Order of two Bloch levels at X in a tetragonal lattice with space group P4₃22

A particle in the infinite continuum has H = −∇² + V, with

V = 0.2 C₁ + 0.4 C₂ + 0.2 C₃
C₁ = cos x + cos y
C₂ = cos x cos y
C₃ = sin x sin z + sin y cos z

The coordinates are the phases bᵢ·r of the cell's reciprocal basis, so ∇² = ∂x² + ∂y² + 1.5∂z², with energies in units of ħ²b₁²/2m. Reciprocal vectors G = (h, j, l) have integer entries, and |G|² = h² + j² + 1.5l².

At Bloch vector k = (1/2, 0, 0), sector A is odd under (x, y, z) → (−x, −y, z + π) and (−x, y, −z). Sector B is even under (−x, −y, z + π) and (−x, y, −z). Bound their lowest levels, E_A and E_B, and Δ = E_B − E_A.

Bounds are rounded outwards (lower ones down, upper ones up). Percentages and bounds on Δ come from the printed numbers.

Term by term V ≥ −(0.2×2 + 0.4×1 + 0.2×2) = −1.2, and subdividing the cell proves V ≥ v = −0.483.

Sector A has symmetrized waves of kinetic energy 0.25, 1.25, 1.75, …, of which 15 are needed.

function | kinetic energy t | mean square
f₁ = sin(x/2) | 0.25 | 1/2
f₂ = sin(x/2) cos y | 1.25 | 1/4
f₃ = cos(x/2) sin z | 1.75 | 1/4
f₄ = sin(3x/2) | 2.25 | 1/2
f₅ = sin(x/2) sin y cos z | 2.75 | 1/8
f₆ = cos(x/2) cos y sin z | 2.75 | 1/8
f₇ = sin(3x/2) cos y | 3.25 | 1/4
f₈ = cos(3x/2) sin z | 3.75 | 1/4
f₉ = sin(x/2) cos 2y | 4.25 | 1/4
f₁₀ = sin(5x/2) | 6.25 | 1/2
f₁₁ = sin(3x/2) cos 2y | 6.25 | 1/4
f₁₂ = sin(5x/2) cos y | 7.25 | 1/4
f₁₃ = sin(3x/2) sin 2y cos z | 7.75 | 1/8
f₁₄ = cos(5x/2) cos y sin z | 8.75 | 1/8
f₁₅ = sin(5x/2) cos 2y | 10.25 | 1/4

C₁f₁ = −(1/2) f₁ + f₂ + (1/2) f₄
C₂f₁ = −(1/2) f₂ + (1/2) f₇
C₃f₁ = (1/2) f₃ + f₅ − (1/2) f₈
Vf₁ = −0.1 f₁ + 0.1 f₃ + 0.1 f₄ + 0.2 f₅ + 0.2 f₇ − 0.1 f₈
C₁f₇ = (1/2) f₂ + (1/2) f₄ + (1/2) f₁₁ + (1/2) f₁₂
C₂f₇ = (1/4) f₁ + (1/4) f₉ + (1/4) f₁₀ + (1/4) f₁₅
C₃f₇ = (1/2) f₆ + (1/2) f₁₃ − (1/2) f₁₄
Vf₇ = 0.1 f₁ + 0.1 f₂ + 0.1 f₄ + 0.1 f₆ + 0.1 f₉ + 0.1 f₁₀ + 0.1 f₁₁ + 0.1 f₁₂ + 0.1 f₁₃ − 0.1 f₁₄ + 0.1 f₁₅

So f₁ has energy θ = 0.25 − 0.1 = 0.15, and squared couplings (after normalization) w₃ = 0.1²/2 = 0.005, w₄ = 0.1² = 0.01, w₅ = 0.2²/4 = 0.01, w₇ = 0.2²/2 = 0.02 and w₈ = 0.1²/2 = 0.005. Orthogonal to f₁ and f₇, H ≥ t + v ≥ 1.25 − 0.483 = 0.767. So E = 0.1275 is a lower bound if the Schur complement of H − E on f₁ and f₇ is nonnegative. Each other function lowers that by at most the product of its couplings over t + v − E, which leaves 1/2 × [[a, b], [b, c]], with
a = 0.0225 − 0.005/1.1395 − 0.01/1.6395 − 0.01/2.1395 − 0.005/3.1395 ≥ 0.00574
c = 1.56125 − 0.005/0.6395 − 0.01/1.6395 − 0.0025/2.1395 − 0.005/3.6395 − 0.015/5.6395 − 0.005/6.6395 − 0.0025/7.1395 − 0.0025/8.1395 − 0.005/9.6395 ≥ 1.5402
|b| = |0.1 − 0.01/1.6395| ≤ 0.09391
As a > 0 and ac ≥ b², E_A ≥ 0.1275. From above, f₁ + u f₇ has energy (0.15 + 0.2 u + 1.625 u²)/(1 + 0.5 u²), and u = −0.064 gives E_A ≤ 0.1436.

Sector B starts at t = 0.25, 1.25, 1.75, …, of which twelve are needed.

function | t | mean square
g₁ = cos(x/2) | 0.25 | 1/2
g₂ = cos(x/2) cos y | 1.25 | 1/4
g₃ = sin(x/2) sin z | 1.75 | 1/4
g₄ = cos(3x/2) | 2.25 | 1/2
g₅ = sin(x/2) cos y sin z | 2.75 | 1/8
g₆ = cos(x/2) sin y cos z | 2.75 | 1/8
g₇ = cos(3x/2) cos y | 3.25 | 1/4
g₈ = sin(3x/2) sin z | 3.75 | 1/4
g₉ = cos(x/2) cos 2y | 4.25 | 1/4
g₁₀ = sin(3x/2) cos y sin z | 4.75 | 1/8
g₁₁ = cos(x/2) sin 2y cos z | 5.75 | 1/8
g₁₂ = cos(3x/2) cos 2y | 6.25 | 1/4

C₁g₁ = (1/2) g₁ + g₂ + (1/2) g₄
C₂g₁ = (1/2) g₂ + (1/2) g₇
C₃g₁ = (1/2) g₃ + g₆ + (1/2) g₈
Vg₁ = 0.1 g₁ + 0.4 g₂ + 0.1 g₃ + 0.1 g₄ + 0.2 g₆ + 0.2 g₇ + 0.1 g₈
C₁g₂ = (1/2) g₁ + (1/2) g₂ + (1/2) g₇ + (1/2) g₉
C₂g₂ = (1/4) g₁ + (1/4) g₄ + (1/4) g₉ + (1/4) g₁₂
C₃g₂ = (1/2) g₅ + (1/2) g₁₀ + (1/2) g₁₁
Vg₂ = 0.2 g₁ + 0.1 g₂ + 0.1 g₄ + 0.1 g₅ + 0.1 g₇ + 0.2 g₉ + 0.1 g₁₀ + 0.1 g₁₁ + 0.1 g₁₂

Here θ = 0.25 + 0.1 = 0.35, and w₂ = 0.4²/2 = 0.08, w₃ = 0.1²/2 = 0.005, w₄ = 0.1² = 0.01, w₆ = 0.2²/4 = 0.01, w₇ = 0.2²/2 = 0.02 and w₈ = 0.1²/2 = 0.005. Keeping g₁ and g₂, with E = 0.256 below 1.75 − 0.483:
a = 0.094 − 0.005/1.011 − 0.01/1.511 − 0.01/2.011 − 0.02/2.511 − 0.005/3.011 ≥ 0.0678
c = 0.547 − 0.01/1.511 − 0.0025/2.011 − 0.005/2.511 − 0.02/3.511 − 0.0025/4.011 − 0.0025/5.011 − 0.005/5.511 ≥ 0.5294
|b| = |0.2 − 0.01/1.511 − 0.01/2.511| ≤ 0.1894
As a > 0 and ac ≥ b², E_B ≥ 0.256. From above, g₁ + u g₂ has energy (0.35 + 0.4 u + 0.675 u²)/(1 + 0.5 u²), and u = −0.37 gives E_B ≤ 0.276.

So far 0.1124 ≤ Δ ≤ 0.1485, which already puts A lower. Now let P project on a sector's n functions of least kinetic energy, listed above or not. Ritz's upper bound ignores the rest. Schur's lower bound keeps the couplings to them, but lowers V to −0.483 among them. Aronszajn's lowers W = V + 0.483 ≥ 0 to WP(PWP)⁻¹PW, and also bounds the second level, which Temple's inequality needs.

sector | n | Ritz (upper) | Schur | Aronszajn | Temple | (upper − best lower)/splitting | time
A | 1 | 0.150 | 0.125 | 0.127 | 0.068 | 18% | 6 ms
A | 3 | 0.148 | 0.127 | 0.128 | 0.100 | 15% | 5 ms
A | 7 | 0.1327 | 0.1308 | 0.1308 | 0.1266 | 1.5% | 6 ms
A | 16 | 0.131083 | 0.131043 | 0.131044 | 0.130800 | 0.030% | 7 ms
A | 36 | 0.13104672 | 0.13104658 | 0.13104658 | 0.13104509 | 0.00011% | 7 ms
B | 1 | 0.35 | 0.18 | 0.21 | 0.14 | 108% | 5 ms
B | 3 | 0.273 | 0.257 | 0.257 | 0.239 | 12% | 4 ms
B | 7 | 0.2625 | 0.2599 | 0.2599 | 0.2544 | 2.0% | 4 ms
B | 16 | 0.260249 | 0.260220 | 0.260220 | 0.260063 | 0.022% | 5 ms
B | 36 | 0.26022210 | 0.26022187 | 0.26022188 | 0.26021973 | 0.00017% | 7 ms

Hence 0.12917516 ≤ Δ ≤ 0.12917552, and A is lower. Among all the levels at this k (uncertified), E_A is band 1 and E_B is band 2.

First-order perturbation theory gives Δ = 0.2. Second order gives 0.15 − 0.005/1.5 − 0.01/2 − 0.01/2.5 − 0.02/3 − 0.005/3.5 ≈ 0.1296 for A, which is provably too low, by about 1.1% of |Δ|. For B it gives 0.35 − 0.08/1 − 0.005/1.5 − 0.01/2 − 0.01/2.5 − 0.02/3 − 0.005/3.5 ≈ 0.2496, which is provably too low, by about 8.2% of |Δ|.

Against E_B ≈ 0.260222, at n = 7 the Ritz value, 0.262451, is 0.002229 too high and the Schur bound, 0.259902, is 0.000320 too low. The omitted part of the state has mean kinetic energy 4.1 and mean potential −0.01 (uncertified), where the bound assumes −0.483. Giving every omitted function the least of their kinetic energies, 3.75, makes the Schur bound 0.259481, which multiplies its error by 2.3. Using the floor −1.2 instead makes the Schur bound 0.259203, which multiplies its error by 3.2.